Temple and Schur bounds for Cr₂V₂ as an open chain of 4

Sites 1, 4 are Cr³⁺ (s = 3/2); sites 2, 3 are V⁴⁺ (s = 1/2). H = Σ J Sᵢ·Sⱼ over 3 bonds (model values, cm⁻¹):
J = 120 on 2–3
J = 16 on 1–2, 3–4
Bound E(S), the lowest energy of total spin S, and find the ground state's spin.

Bounds are rounded outwards (lower ones down, upper ones up), and the squared elements w and the terms of Schur's sum are rounded up. Errors and differences come from the printed numbers.

With S(…) summing spins, H is H₀ = 120 S₂·S₃ plus V = 16 S₁·S₂ + 16 S₃·S₄. If S(2,3) and S(1,2,3) have spins a and b, H₀ has Kambe's levels ε = 60 a(a+1) − 90. Piece by piece,
  16 S₁·S₂ ≥ −16×(1/2)×(3/2 + 1) = −20
  16 S₃·S₄ ≥ −16×(1/2)×(3/2 + 1) = −20
So V ≥ −20 − 20 = −40.

By Weyl, a sector's nth level is at least its nth ε − 40; ρ is this bound for n = 2. Its first Kambe state has ⟨H⟩ = η ≥ E, where each bond of V adds J × projection factors × the dot product of the groups it joins. V's squared elements w to other states follow from 6j symbols, and only nonzero ones are listed. Temple gives E ≥ η − Σw/(ρ − η) if η < ρ. The Schur complement gives E ≥ L if L < ρ and Σ w/(ε − 40 − L) ≤ η − L.

S = 1, 4 multiplets: (a, b) = (0, 3/2) at ε = −90, (1, 1/2) at 30, (1, 3/2) at 30, (1, 5/2) at 30.
  η = −90 + 0 + 0 = −90, and ρ = −10.
  To (1, 1/2) at 30: w = 16²×5/24 < 53.34
  To (1, 3/2) at 30: w = (15×16 + 11×16)²×1/240 < 721.1
  To (1, 5/2) at 30: w = 16²×9/40 = 57.6
  Temple: E ≥ −90 − 832.04/80 ≥ −100.41.
  Schur: L = −99.32 works, as 53.34/89.32 + 721.1/89.32 + 57.6/89.32 ≤ 0.598 + 8.074 + 0.645 = 9.317 ≤ 9.32.

S = 0, 2 multiplets: (a, b) = (0, 3/2) at ε = −90, (1, 3/2) at 30.
  η = −90 + 0 + 0 = −90, and ρ = −10.
  To (1, 3/2) at 30: w = (16 + 16)²×15/16 = 960
  Temple: E ≥ −90 − 960/80 ≥ −102.00.
  Schur: L = −100.6 works, as 960/90.6 ≤ 10.597 ≤ 10.6.

S = 2, 4 multiplets: (a, b) = (0, 3/2) at ε = −90, (1, 1/2) at 30, (1, 3/2) at 30, (1, 5/2) at 30.
  η = −90 + 0 + 0 = −90, and ρ = −10.
  To (1, 1/2) at 30: w = 16²×3/8 = 96
  To (1, 3/2) at 30: w = (5×16 + 16)²×3/80 = 345.6
  To (1, 5/2) at 30: w = 16²×21/40 = 134.4
  Temple: E ≥ −90 − 576/80 ≥ −97.20.
  Schur: L = −96.65 works, as 96/86.65 + 345.6/86.65 + 134.4/86.65 ≤ 1.108 + 3.989 + 1.552 = 6.649 ≤ 6.65.

S = 3, 3 multiplets: (a, b) = (0, 3/2) at ε = −90, (1, 3/2) at 30, (1, 5/2) at 30.
  η = −90 + 0 + 0 = −90, and ρ = −10.
  To (1, 3/2) at 30: w = (5×16 − 3×16)²×3/80 = 38.4
  To (1, 5/2) at 30: w = 16²×3/5 = 153.6
  Temple: E ≥ −90 − 192/80 ≥ −92.40.
  Schur: L = −92.34 works, as 38.4/82.34 + 153.6/82.34 ≤ 0.467 + 1.866 = 2.333 ≤ 2.34.

Diagonalization certifies −97.460 ≤ E(1) ≤ −97.459. Errors from that upper end, relative to η − E ≈ −90 + 97.459 = 7.459, with Schur and Ritz keeping the lowest Kambe states exactly:
  Weyl: ≥ −130 (436%)
  Temple: ≥ −100.41 (40%)
  1 state: ≥ −99.32 (25%), ≤ −90 (100%)

For other spins Weyl gives E(4) ≥ −10 from (1, 5/2). That leaves S = 0 and 1 open. With every sector diagonalized, E(0) ≤ −98.53 and any other spin has E ≥ −97.46, so 0 is lowest, by at least 1.07 cm⁻¹.